The 5gσ level of BLi⁷⁺ at R = 5 bohr

An electron in ℝ³ has H = −½Δ − 5/r_A − 3/r_B in atomic units, with A and B fixed 5 apart. In ξ = (r_A+r_B)/5 and η = (r_B−r_A)/5, 5gσ has axial angular momentum m = 0, no node in ξ and 4 nodes in η. We enclose the 5gσ eigenvalue E.

Bounds are rounded outwards (lower ones down, upper ones up). Gaps and percentages come from the printed numbers, unless stated otherwise.

At R = 0 the level is the 5g state of charge 8, at −32/25. 1sσ, 2pσ, 3dσ, 4fσ and 5gσ never cross, so at large R they end at −25/2 (n = 1 on A), −9/2 (n = 1 on B), −25/8 (n = 2 on A), −25/18 (n = 3 on A) and −9/8 (n = 2 on B), 5gσ with parabolic numbers n₁ = 0, n₂ = 1.

With E = −(2/25)p², 2r_Ar_B(H−E) splits into
X = −∂(ξ²−1)∂ + p²(ξ²−1) − 40ξ on ξ > 1 and Y = −∂(1−η²)∂ + p²(1−η²) − 10η on |η| < 1.
Let α be X's lowest eigenvalue, and β Y's fifth. Both grow with p, and they cancel at the p of 5gσ. So any p and λ with α ≥ λ ≥ −β prove E ≥ −(2/25)p², and the reverse inequalities prove the reverse.

For a lower bound take p = 5 and λ = −33.6, and put ν = 40/2p = 4 and x = 10(ξ−1). Expand in Laguerre functions, f = e^(−x/2) Σ cₖLₖ(x). X is the diagonal 20(k+1/2) − ν(ν−1) − 40, plus D†D with D = x d/dx + x/2 − 3. D†D is a sum of squares that link neighbouring k. Dropping the squares that reach k ≥ 3 can only lower X + 33.6. It leaves a diagonal tail ≥ 51.6 and this form, exact in the proof and rounded here:
−8.4c₀² + 11.6c₁² + 31.6c₂² + (3c₀ + c₁)² + (2c₁ + 2c₂)².
Gaussian elimination, here and below on the exact form, gives the pivots 0.600 (c₀), 1.60 (c₁), 25.6 (c₂). Each negative one counts an eigenvalue under λ, and with no negative pivot, α ≥ −33.6.

On series Σ (2l+1)uₗPₗ(η) of Legendre polynomials, Y − 33.6 has the form Σ [(2l+1)(l²+l−43.6)uₗ² + 10(l+1)(uₗ−uₗ₊₁)² + 25(l+1)(l+2)(uₗ−uₗ₊₂)²/(2l+3)]. Dropping the squares that reach l ≥ 10 leaves a tail ≥ 66.4 and this symmetric 10×10 band matrix:
l | diagonal | to l+1 | to l+2 | pivot
0 | −16.93 | −10 | −16.67 | −16.9
1 | −64.8 | −20 | −30 | −58.9
2 | −78.48 | −30 | −42.86 | −60.3
3 | −65.64 | −40 | −55.56 | −40.1
4 | −11.36 | −50 | −68.18 | 31.5
5 | 96.72 | −60 | −80.77 | 162
6 | 270.7 | −70 | −93.33 | 60.2
7 | 522.7 | −80 | −105.9 | 241
8 | 746.1 | −90 | – | 307
9 | 1077 | – | – | 891
With 4 negative pivots, β ≥ 33.6 and E ≥ −(2/25)(5)² ≥ −2.000.

For an upper bound keep every square, but set the coefficients with k ≥ 3 or l ≥ 10 to zero, which can only raise α and β. At p = 4.97, λ = −33.6 and ν = 2000/497, X + 33.6 gives
−8.630c₀² + 11.25c₁² + 31.13c₂² + (3.024c₀ + c₁)² + (2.024c₁ + 2c₂)² + (1.024c₂)²,
which is about −1.0 at (c₀, c₁, c₂) = (5, −1, 0), so α < −33.6. Y − 33.6 gives Σ [(2l+1)(l²+l−43.6)uₗ² + 10(l+1)(uₗ−uₗ₊₁)² + 24.7009(l+1)(l+2)(uₗ−uₗ₊₂)²/(2l+3)]:
l | diagonal | to l+1 | to l+2 | pivot
0 | −17.13 | −10 | −16.47 | −17.1
1 | −65.16 | −20 | −29.64 | −59.3
2 | −79.19 | −30 | −42.34 | −61.5
3 | −66.67 | −40 | −54.89 | −41.9
4 | −12.69 | −50 | −67.37 | 29.0
5 | 95.09 | −60 | −79.80 | 153
6 | 268.8 | −70 | −92.22 | 38.7
7 | 520.4 | −80 | −104.6 | 73.1
8 | 862.0 | −90 | – | −1319
9 | 1306 | – | – | 1459
With 5 negative pivots, β < 33.6 and E < −1.976.

Keeping N Laguerre and L Legendre terms, and tuning p, gives these bounds on E. The spreads are the distances between the two bounds on α, and on β, at the true p.
N | L | α spread | β spread | lower | upper | gap/(−E) | time
0 | 0 | – | – | −18.6 | none | – | 8 ms
2 | 6 | 0.2 | 5 | −2.44 | −1.82 | 31% | 10 ms
2 | 8 | 0.2 | 0.9 | −2.09 | −1.97 | 6.0% | 10 ms
3 | 10 | 0.0004 | 0.02 | −1.9893 | −1.9874 | 0.096% | 10 ms
3 | 12 | 0.0004 | 0.0001 | −1.987624 | −1.987571 | 0.0027% | 10 ms
4 | 14 | 2×10⁻¹⁰ | 4×10⁻⁷ | −1.987577821 | −1.987577787 | 1.7×10⁻⁶% | 10 ms
The first row, with no squares, solves 2p + 20/p − 400/p² = 30. With long cuts but one whole group of squares omitted, the bound is −8.26 without p²(1−η²) (316% too low), −2.86 without 10(1−η) (44% too low) and −2.57 without D†D (29% too low).

Uncertified, the eigenfunctions of X and Y for 5gσ have ⟨ξ⟩ = 1.145, ⟨ξ²⟩ = 1.332, ⟨η⟩ = −0.085 and ⟨η²⟩ = 0.451. So ⟨1/r_A⟩ = (2/5)(1.145 − 0.085)/(1.332 − 0.451) = 0.481, ⟨1/r_B⟩ = (2/5)(1.145 + 0.085)/(1.332 − 0.451) = 0.558. Their unrounded values give ⟨−½Δ⟩ = 2.10 and, by the virial theorem, dE/dR = −0.022.

Changing B's charge at R = 5, cuts that reach a gap of 0.01% before rounding give:
Z_B | p | N | L | E
0 | 2.5 | 5 | 11 | [−0.50003, −0.49999]
0.75 | 3.1 | 4 | 11 | [−0.79299, −0.79293]
1.5 | 3.8 | 4 | 11 | [−1.1606, −1.1604]
2.25 | 4.4 | 3 | 12 | [−1.5623, −1.5621]
3 | 5.0 | 3 | 11 | [−1.9878, −1.9875]
3.75 | 5.5 | 3 | 11 | [−2.3775, −2.3772]
4.5 | 5.8 | 3 | 11 | [−2.7219, −2.7217]